An electron in a layer with image forces, an electric field and a Robin wall: Temple and Lehmann bounds

In effective atomic units, H = −½ d²/dz² − 0.25/z + 2z acts in the 1D continuum region 0 < z < 2, with ψ = 0 at z = 0 and ∂ψ/∂z = −2ψ at z = 2. The 1/z term is the attraction to an image charge. The electric force is 2, towards the left wall. Enclose E, the second level.

Bounds, including intermediate ones, are rounded outwards (lower ones down, upper ones up). Gaps and percentages come from the printed numbers.

If E < ρ ≤ E₃, the third level, then (H − E)(H − ρ) ≥ 0. That gives Temple's E ≥ ⟨H⟩ − variance/(ρ − ⟨H⟩) whenever ⟨H⟩ < ρ. A polynomial with two nodes whose local energy Hψ/ψ is proved to exceed 10.38 shows that E₃ does too. Rounding down, take ρ = 10.3.

Put z = 2x and write ψ = f(x). On 0 < x < 1,
  Hf = [−x f″ − (1 − 32x²)f]/(8x).
The measure is dx, and f needs f(0) = 0 and f′(1) = −4f(1). The first four basis functions are
  f₁ = 6x − 5x²,  Hf₁ = 1/2 + (5/8)x + 24x² − 20x³
  f₂ = 7x² − 6x³,  Hf₂ = −7/4 + (29/8)x + (3/4)x² + 28x³ − 24x⁴
  f₃ = 8x³ − 7x⁴,  Hf₃ = −6x + (19/2)x² + (7/8)x³ + 32x⁴ − 28x⁵
  f₄ = 9x⁴ − 8x⁵,  Hf₄ = −(27/2)x² + (151/8)x³ + x⁴ + 36x⁵ − 32x⁶
i, j | ⟨fᵢ, fⱼ⟩ | ⟨fᵢ, Hfⱼ⟩ | ⟨Hfᵢ, Hfⱼ⟩
1, 1 | 2 | 557/96 | 124559/6720
1, 2 | 13/10 | 14011/3360 | 206923/13440
2, 2 | 33/35 | 1681/480 | 25961/1680
1, 3 | 14/15 | 5399/1680 | 264223/20160
2, 3 | 61/84 | 47/16 | 569507/40320
3, 3 | 37/63 | 1511/576 | 208357/14784
1, 4 | 5/7 | 13061/5040 | 76331/6720
2, 4 | 7/12 | 12617/5040 | 1911023/147840
3, 4 | 22/45 | 519287/221760 | 1520839/110880
4, 4 | 23/55 | 481031/221760 | 3682103/262080

The 2×2 secular equation 30688ε² − 256032ε + 459577 = 0 has roots 2.6141 and 5.7291 (rounded up), so E ≤ 5.7291. Lehmann's vector, which maximizes the Temple bound, is near
  f = 4f₁ − 7f₂ = 24x − 69x² + 42x³,
  Hf = 57/4 − (183/8)x + (363/4)x² − 276x³ + 168x⁴,
with ⟨H⟩ = 1649/288 ≈ 5.7257 and variance 2.695. Subtracting 2.695/4.574 ≈ 0.5892 gives E ≥ 5.136.
The 3×3 secular equation ε³ − 19.32768ε² + 106.3275ε − 163.7348 ≈ 0 has roots 2.6140, 5.6739 and 11.040 (rounded up), so E ≤ 5.6739. Lehmann's vector is near
  f = 3f₁ − 2f₂ − 5f₃ = 18x − 29x² − 28x³ + 35x⁴,
  Hf = 5 + (197/8)x + 23x² − (963/8)x³ − 112x⁴ + 140x⁵,
with ⟨H⟩ = 127033/21248 ≈ 5.9786 and variance 2.956. Subtracting 2.956/4.321 ≈ 0.6841 gives E ≥ 5.294.
The 4×4 secular equation ε⁴ − 39.5531ε³ + 495.214ε² − 2288.19ε + 3254.13 ≈ 0 has roots 2.6068, 5.5688, 11.002 and 20.376 (rounded up), so E ≤ 5.5688. Lehmann's vector is near
  f = 4f₁ + 2f₂ − 23f₃ + 13f₄ = 24x − 6x² − 196x³ + 278x⁴ − 104x⁵,
  Hf = −3/2 + (591/4)x − (593/2)x² + (805/4)x³ − 771x⁴ + 1112x⁵ − 416x⁶,
with ⟨H⟩ ≈ 5.63725 and variance 0.39521. Subtracting 0.39521/4.6628 ≈ 0.08476 gives E ≥ 5.5524.

More polynomials close the gap, which is given relative to Δ = E₃ − E ≈ 4.82:
functions | Ritz upper | Temple with Ritz's vector | Lehmann lower | gap/Δ | seconds
2 | 5.73 | 5.12 | 5.13 | 0.12 | 0.004
3 | 5.68 | 4.80 | 5.29 | 0.081 | 0.004
4 | 5.569 | 5.494 | 5.554 | 0.0031 | 0.005
5 | 5.5586 | 5.5477 | 5.5552 | 7.1e-4 | 0.006
7 | 5.5581940 | 5.5581791 | 5.5581841 | 2.1e-6 | 0.01
9 | 5.55819331 | 5.55819278 | 5.55819308 | 4.8e-8 | 0.02

At ρ = 10.3, raising the lower bound from 5.554 to 5.55819308 closes 28% of the 4-function gap.

Local-energy bounds on the same level with ∂ψ/∂z = −σψ at z = 2:
σ | lower | upper
0 | 4.7352 | 4.7353
0.5 | 5.0175 | 5.0176
5 | 6.0086 | 6.0087
∞ (ψ = 0) | 6.5882 | 6.5883